Closed-walk bounds for the Kitaev model on a planar tiling (5³; 5².9; 5.6.9), K = (3, 3, 2, 3)

Spins 1/2, with their three Pauli matrices Γ, sit on an infinite planar tiling with the polygons (5³; 5².9; 5.6.9) around its vertices. Its 2D cell has ten sites (A1 to A6, B1 to B3, C), and A6(0,−1) is A6 shifted by (0,−1) cells. Each cell's 15 bonds form four symmetry classes:
class 1, K₁ = 3: A1–B1, A2–B2, A3–B1, A4–B3, A5–B2, A6–B3 (making three-site paths)
class 2, K₂ = 3: A1–A6(0,−1), A2–A4(1,−1), A3–A5(−1,0) (making dimers)
class 3, K₃ = 2: A1–A2, A3–A4, A5–A6 (making dimers)
class 4, K₄ = 3: B1–C, B2–C, B3–C (making three-arm stars)
A site uses a different Γ for each of its bonds in H = Σ K ΓᵢΓⱼ. Bound the ground-state energy per site, e, without assuming a flux sector.

Bounds are rounded outwards (lower ones down, upper ones up), and any percentage after “over” down. Gaps come from the printed bounds.

Kitaev's mapping turns H into free Majorana fermions with conserved bond signs uᵢⱼ = −uⱼᵢ = ±1. For the best signs, e = −⟨|ε|⟩/2, averaged over the eigenvalues ε of Mᵢⱼ = iKuᵢⱼ. Row sums show |ε| ≤ 9. The moments μₙ = ⟨εⁿ⟩ count closed walks, and odd loops cancel against their reverses. Let w₁, w₂ be the mean product of iu around these loops, from −1 (π flux) to 1:
w₁: A1–A2–A4(1,−1)–A3(1,−1)–A5(0,−1)–A6(0,−1), one hexagon a cell
w₂: A1–A2–B2–C–B3–A4–A3–B1, three octagons a cell
With ΣK² = 22 at A1, 27 at B1 and 27 at C,
  μ₂ = 24
  μ₄ = 960
  μ₆ = 44637 + (1296/5)w₁
  μ₈ = 2235300 + (160704/5)w₁ + (69984/5)w₂
  μ₁₀ = 116942010 + 2852496w₁ + 2187000w₂

Cauchy–Schwarz gives e ≥ −√μ₂/2 ≥ −2.4495. An even polynomial that touches t = |ε| from above at 3 and 7 uses more:
  53361 + 9223t² − 137t⁴ + t⁶ − 42000t = (t − 3)²(t − 7)²(121 + 20t + t²) ≥ 0.
Averaging gives 42000⟨|ε|⟩ ≤ 187830 + (1296/5)w₁, which is at most 940446/5, at w₁ = 1. So e ≥ −156741/70000 > −2.2392.

For a trial sector, take u = 1 along each bond as listed, but −1 on A3–A4, repeated in every cell. Then w₁ = 1 and w₂ = −1, and this sector has μ₄ = 960 and μ₆ = 224481/5. Hölder's inequality gives e ≤ −√(μ₂³/μ₄)/2 ≤ −1.8973, and polynomials under |ε| of degree 8, 12, 16, 20 and 60 give −2.0777, −2.1408, −2.1664, −2.1750 and −2.1899. An uncertified band sum is −2.1900.

Any even polynomial above |ε| on [0, 9] bounds e from below once every loop is given its worst flux. A linear program picks one of each degree, and Sturm's theorem checks it. The last two columns describe the uncertified optimum, and like the gap they use the loop relations.
degree | loop types | e ≥ | with loop relations | relative gap to −2.1899 | touches at t | w₁, w₂
2 | 0 | −2.4495 | −2.4495 | 12% | 4.9 | –
4 | 0 | −2.3336 | −2.3336 | 6.6% | 4.2, 9.0 | –
6 | 1 | −2.2389 | −2.2389 | 2.2% | 2.9, 7.0 | 1
8 | 2 | −2.2250 | −2.2250 | 1.6% | 2.6, 6.7, 9.0 | 1, −1
10 | 2 | −2.2029 | −2.2029 | 0.59% | 2.1, 5.2, 7.4 | 1, −1
12 | 5 | −2.2004 | −2.2004 | 0.48% | 2.0, 5.1, 7.3, 9.0 | 1, −1
14 | 7 | −2.1964 | −2.1947 | 0.22% | 1.7, 4.1, 6.0, 7.5 | 1, −1
16 | 18 | −2.1962 | −2.1940 | 0.19% | 1.7, 4.0, 5.9, 7.4, 9.0 | 1, −1
18 | 48 | −2.1960 | −2.1924 | 0.11% | 1.6, 3.5, 5.3, 6.4, 7.5 | 1, −1
20 | 114 | −2.1960 | −2.1918 | 0.087% | 1.5, 3.2, 5.0, 6.2, 7.5, 9.0 | 1, −1
The 4051 loop relations at degree 20 are among the linear inequalities that follow when two loops' signs fix that of a third.

The best lower bound is the table's entry for degree 20 with loop relations, from a separate polynomial that isn't printed. So −2.1918 ≤ e ≤ −2.1899. At degree 20 with the loop relations, w₁ ≤ 0.76 would force e ≥ −2.1898, so over 88% of those hexagons have zero flux; and w₂ ≥ −0.77 would force e ≥ −2.1897, so over 88% of those octagons have π flux.